Free energy of the spin-½ XY antiferromagnet on the diamond lattice at T = 4

The infinite diamond lattice has sites A and B in each cell (x,y,z). The bonds are A–B, A–B(−1,0,0), A–B(0,−1,0), A–B(0,0,−1) and their translates, where a bare letter means cell 0. Each site has Pauli matrices X, Y, Z, and H is the sum of XᵢXⱼ + YᵢYⱼ over bonds. Bound f = −T ln tr e^(−H/T) per site.

Bounds are rounded outwards (lower ones down, upper ones up). Gaps and their scale Δ come from the printed numbers, and Δ is rounded up.

Cover the lattice with copies of a tile of N sites. The product of their Gibbs states gives Nf ≤ −T ln tr e^(−H_tile/T) + ⟨cut bonds⟩ (Gibbs–Bogoliubov). For a lower bound, put bonds related by H's symmetries in one class, and divide each coupling in the tile by the share of its class that the tiles keep. H is then the mean of that tiling's symmetric images, and as f is concave in H, Nf is at least the scaled tile's free energy.

The tile 1 = A, 2 = B has these levels, with Sᶻ = ΣZᵢ/2.
Sᶻ = 0: on ↑↓, ↓↑, [0, 2; 2, 0] gives −2, 2
Sᶻ = ±1: 0
The trace is e^(1/2) + 2 + e^(−1/2) ≈ 4.2553, and the cut bonds average zero, so f ≤ −2.8963. Scaling 1–2 by 4 makes the trace e^(2) + 2 + e^(−2) ≈ 9.5244, so f ≥ −4.5078.

The tile 1 = B(0,0,−1), 2 = A, 3 = B, 4 = A(0,0,1), repeated by (1,0,0), (0,1,0) and (0,0,2), has these levels.
Sᶻ = 0: on ↑↑↓↓, ↑↓↑↓, ↑↓↓↑, ↓↑↑↓, ↓↑↓↑, ↓↓↑↑, [0, 2, 0, 0, 0, 0; 2, 0, 2, 2, 0, 0; 0, 2, 0, 0, 2, 0; 0, 2, 0, 0, 2, 0; 0, 0, 2, 2, 0, 2; 0, 0, 0, 0, 2, 0] gives −2√5, −2, 0 (×2), 2, 2√5
Sᶻ = ±1: on ↑↑↑↓, ↑↑↓↑, ↑↓↑↑, ↓↑↑↑, [0, 2, 0, 0; 2, 0, 2, 0; 0, 2, 0, 2; 0, 0, 2, 0] gives −1 − √5, 1 − √5, −1 + √5, 1 + √5
Sᶻ = ±2: 0
The trace is e^(1.12) + 2e^(0.81) + e^(1/2) + 2e^(0.31) + 4 + … ≈ 19.216, so f ≤ −2.9557. Scaling 1–2, 2–3, 3–4 by 8/3 makes the trace e^(2.98) + 2e^(2.16) + e^(4/3) + 2e^(0.82) + 4 + … ≈ 50.79, so f ≥ −3.9277.

The tile 1 = B(0,−1,0), 2 = A, 3 = B, 4 = A(0,−1,1), 5 = B(0,−1,1), 6 = A(0,0,1), repeated by (1,0,0), (0,3,0) and (0,1,1), has these levels.
Sᶻ = 0: −8, −4 (×4), −2 (×4), 0 (×2), 2 (×4), 4 (×4), 8
Sᶻ = ±1: −4√3, −2√3 (×4), 0 (×5), 2√3 (×4), 4√3
Sᶻ = ±2: on ↑↑↑↑↑↓, ↑↑↑↑↓↑, ↑↑↑↓↑↑, ↑↑↓↑↑↑, ↑↓↑↑↑↑, ↓↑↑↑↑↑, [0, 2, 0, 2, 0, 0; 2, 0, 2, 0, 0, 0; 0, 2, 0, 0, 0, 2; 2, 0, 0, 0, 2, 0; 0, 0, 0, 2, 0, 2; 0, 0, 2, 0, 2, 0] gives −4, −2 (×2), 2 (×2), 4
Sᶻ = ±3: 0
The trace is e^(2) + 2e^(1.73) + 6e^(1) + 8e^(0.87) + 8e^(1/2) + … ≈ 92.13, so f ≤ −3.0154. Scaling 1–2, 2–3, 1–4, 4–5, 3–6, 5–6 by 2 makes the trace e^(4) + 2e^(3.46) + 6e^(2) + 8e^(1.73) + 8e^(1) + … ≈ 249.04, so f ≥ −3.6785.

These are the bounds from the most compact tiles found, with times that leave out that search.
N | bonds kept | f ≥ | f ≤ | time
2 | 1 of 4 | −4.5078 | −2.8963 | <0.01 s
4 | 3 of 8 | −3.9277 | −2.9557 | <0.01 s
6 | 6 of 12 | −3.6785 | −3.0154 | 0.02 s
10 | 11 of 20 | −3.5973 | −3.0383 | 0.2 s
12 | 14 of 24 | −3.5498 | −3.0531 | 3 s

Now order the sites by z, then y, then x, then letter. Give each a shield, a few earlier sites, and let h be its bonds to earlier sites. By strong subadditivity, f is at least the mean over sites of ⟨h⟩ − T[S(site and shield) − S(shield)]. Each term alone is at least −T ln λmax(R), where R is e^(−h/T) traced over the site.
A has the earlier neighbours B(−1,0,0), B(0,−1,0), B(0,0,−1), and R has eigenvalues 2.128 (×4), 2.399 (×2), 2.942 (×2). Its shield then grows by B(1,−1,0), B(0,1,−1), B(1,0,−1).
B has the earlier neighbour A, and R = 2.128. Its shield then grows by B(1,−1,0), B(0,1,−1), B(1,0,−1), B(−1,0,0), B(1,1,−1).
So −2 ln(2.942 × 2.128) gives f ≥ −3.67. The Markov entropy decomposition instead minimizes that mean over density matrices that agree wherever their images under H's symmetries overlap, with shields grown to k sites. Its gap to the best tiling's f ≤ −3.0531 is given relative to Δ = 0.495, the most that the best lower bound lets f lie below −T ln 2.
k | unknown averages | f ≥ | gap/Δ | time
1 | 9 | −3.5138 | 93% | 0.2 s
2 | 11 | −3.3490 | 60% | 0.1 s
3 | 24 | −3.3319 | 56% | 0.3 s
4 | 105 | −3.2801 | 46% | 1 s
5 | 415 | −3.2732 | 44% | 6 s
6 | 1652 | −3.2668 | 43% | 46 s

These are some uncertified averages in the density matrices that attain those bounds, with a dash where none of them holds the sites.
average | k = 1 | k = 2 | k = 6
⟨XX⟩ on A, B | −0.350 | −0.302 | −0.248
⟨XX⟩ on B(−1,0,0), B(0,−1,0) | 0.563 | 0.263 | 0.088
⟨XX⟩ on A, B(1,−1,0) | – | −0.564 | −0.091

With translations as the only lattice symmetry, k = 4 gives −3.2924. For comparison, the high-temperature series −T ln 2 − 2T⁻¹ + (7/3)T⁻³ is no bound. It is set beside the bounds on f here.
T | k = 4 ≥ | tiles ≤ | series
16 | −11.216 | −11.163 | −11.215
8 | −5.795 | −5.689 | −5.791
4 | −3.281 | −3.053 | −3.236
2 | −2.427 | −1.901 | −2.095
1 | −2.353 | −1.524 | −0.360